Three strictly correlated electrons in a dot of 16 squares

In the continuous plane, the density ρ is constant on unit squares, listed with their lowest corners: A (3,0) 0.4, B (4,0) 0.2, C (0,1) 0.1, D (1,1) 0.2, E (2,1) 0.5, F (3,1) 0.3, G (1,2) 0.2, H (2,2) 0.2, J (3,2) 0.2, K (4,2) 0.1, L (1,3) 0.1, M (2,3) 0.1, P (3,3) 0.1, Q (4,3) 0.1, R (3,4) 0.1, Y (4,4) 0.1. Pairs at distance d repel with w = 1/d. V is the least mean repulsion of any plan, a joint distribution of the 3 positions with density ρ.

Bounds on V are rounded outwards (lower ones down, upper ones up). Gaps come from the printed numbers.

With ∫rρ = (8.9, 6) and ∫r²ρ = 46.20, the mean d² of a pair is at most (46.20 − 115.21/3) ≈ 7.80, which would need a fixed centre of mass. As w is falling and convex in d², V ≥ 1.074.

A plan on cell centres becomes a continuous one, with the same distances, when all particles slide together across their cells. This one gives V ≤ 1.344:
probability | cells | d² | repulsion, rounded
0.1 | ADJ | 5, 4, 5 | 0.44721 + 0.50000 + 0.44721 = 1.39442
0.1 | AEP | 2, 9, 5 | 0.70711 + 0.33333 + 0.44721 = 1.48765
0.1 | AEQ | 2, 10, 8 | 0.70711 + 0.31623 + 0.35355 = 1.37689
0.1 | AGJ | 8, 4, 4 | 0.35355 + 0.50000 + 0.50000 = 1.35355
0.1 | BEL | 5, 18, 5 | 0.44721 + 0.23570 + 0.44721 = 1.13012
0.1 | BEM | 5, 13, 4 | 0.44721 + 0.27735 + 0.50000 = 1.22456
0.1 | CFH | 9, 5, 2 | 0.33333 + 0.44721 + 0.70711 = 1.48765
0.1 | DFR | 4, 13, 9 | 0.50000 + 0.27735 + 0.33333 = 1.11068
0.1 | EGK | 2, 5, 9 | 0.70711 + 0.44721 + 0.33333 = 1.48765
0.1 | FHY | 2, 10, 8 | 0.70711 + 0.31623 + 0.35355 = 1.37689

For a lower bound, take any plan and round each coordinate up or down at random, independently and without bias, to a mesh of spacing h. That adds a variance of h²/6 on average, so if w″ ≤ κ the repulsion rises by at most κh²/6 for each pair and axis, or κh² in all. Lowering 1/d to (3c² − d²)/(2c³) for d < c makes κ = 2/c³. Whatever the plan, each cell's weight goes equally to its corners, giving node occupations m. So for any potential u on the nodes, the rounded plan costs at least the mesh bound, Σmu + min(repulsion − Σu), minimized over all their configurations. For h = 1 and c = 2.5, with an optimal u rounded:
y = 0, x = 3, 4, 5: m = 0.1, 0.15, 0.05; u = 0.33, 0.271, 0.136
y = 1, x = 0, 1, 2, 3, 4, 5: m = 0.025, 0.075, 0.175, 0.3, 0.225, 0.05; u = 0.078, 0.266, 0.449, 0.523, 0.444, 0.261
y = 2, x = 0, 1, 2, 3, 4, 5: m = 0.025, 0.125, 0.275, 0.3, 0.15, 0.025; u = 0.112, 0.317, 0.517, 0.608, 0.493, 0.282
y = 3, x = 1, 2, 3, 4, 5: m = 0.075, 0.15, 0.15, 0.125, 0.05; u = 0.253, 0.435, 0.48, 0.401, 0.223
y = 4, x = 1, 2, 3, 4, 5: m = 0.025, 0.05, 0.075, 0.1, 0.05; u = 0.13, 0.248, 0.274, 0.228, 0.113
y = 5, x = 3, 4, 5: m = 0.025, 0.05, 0.025; u = 0.082, 0.058, 0
Rounded down, Σmu is 1.1858 and the minimum is −0.0633, with particles at (3, 1), (4, 2) and (1, 3).

Finer meshes, with upper bounds from sliding plans across cells of side h (the best of which stands for V in gap/V), give
h | nodes | c | mesh bound | κh², rounded up | V ≥ | V ≤ | gap/V | time
1 | 28 | 2.5 | 1.122 | 0.128 | 0.994 | 1.344 | 28% | 0.03 s
1/2 | 87 | 2.1 | 1.194 | 0.054 | 1.140 | 1.260 | 9.6% | 0.1 s
1/3 | 178 | 2 | 1.210 | 0.028 | 1.182 | 1.249 | 5.4% | 0.7 s
1/4 | 301 | 2 | 1.212 | 0.016 | 1.196 | 1.245 | 3.9% | 3 s

Averages over the finest plan (uncertified):
one electron in | the others' centre | nearest neighbour
A, around (3.5, 0.5) | (2.7, 2.5) | 2.0
B, around (4.5, 0.5) | (2.5, 2.4) | 2.2
C, around (0.5, 1.5) | (3.3, 1.8) | 2.5
D, around (1.5, 1.5) | (3.6, 2.5) | 2.0
E, around (2.5, 1.5) | (3.3, 2.2) | 1.9
F, around (3.5, 1.5) | (2.6, 2.6) | 1.8
G, around (1.5, 2.5) | (3.6, 1.6) | 2.1
H, around (2.5, 2.5) | (3.2, 1.7) | 1.9
J, around (3.5, 2.5) | (2.4, 1.3) | 2.0
K, around (4.5, 2.5) | (2.2, 2.0) | 2.2
L, around (1.5, 3.5) | (3.3, 1.3) | 2.4
M, around (2.5, 3.5) | (3.4, 1.2) | 2.1
P, around (3.5, 3.5) | (2.9, 1.2) | 2.2
Q, around (4.5, 3.5) | (2.5, 1.6) | 2.6
R, around (3.5, 4.5) | (2.9, 1.4) | 2.9
Y, around (4.5, 4.5) | (2.7, 1.5) | 3.2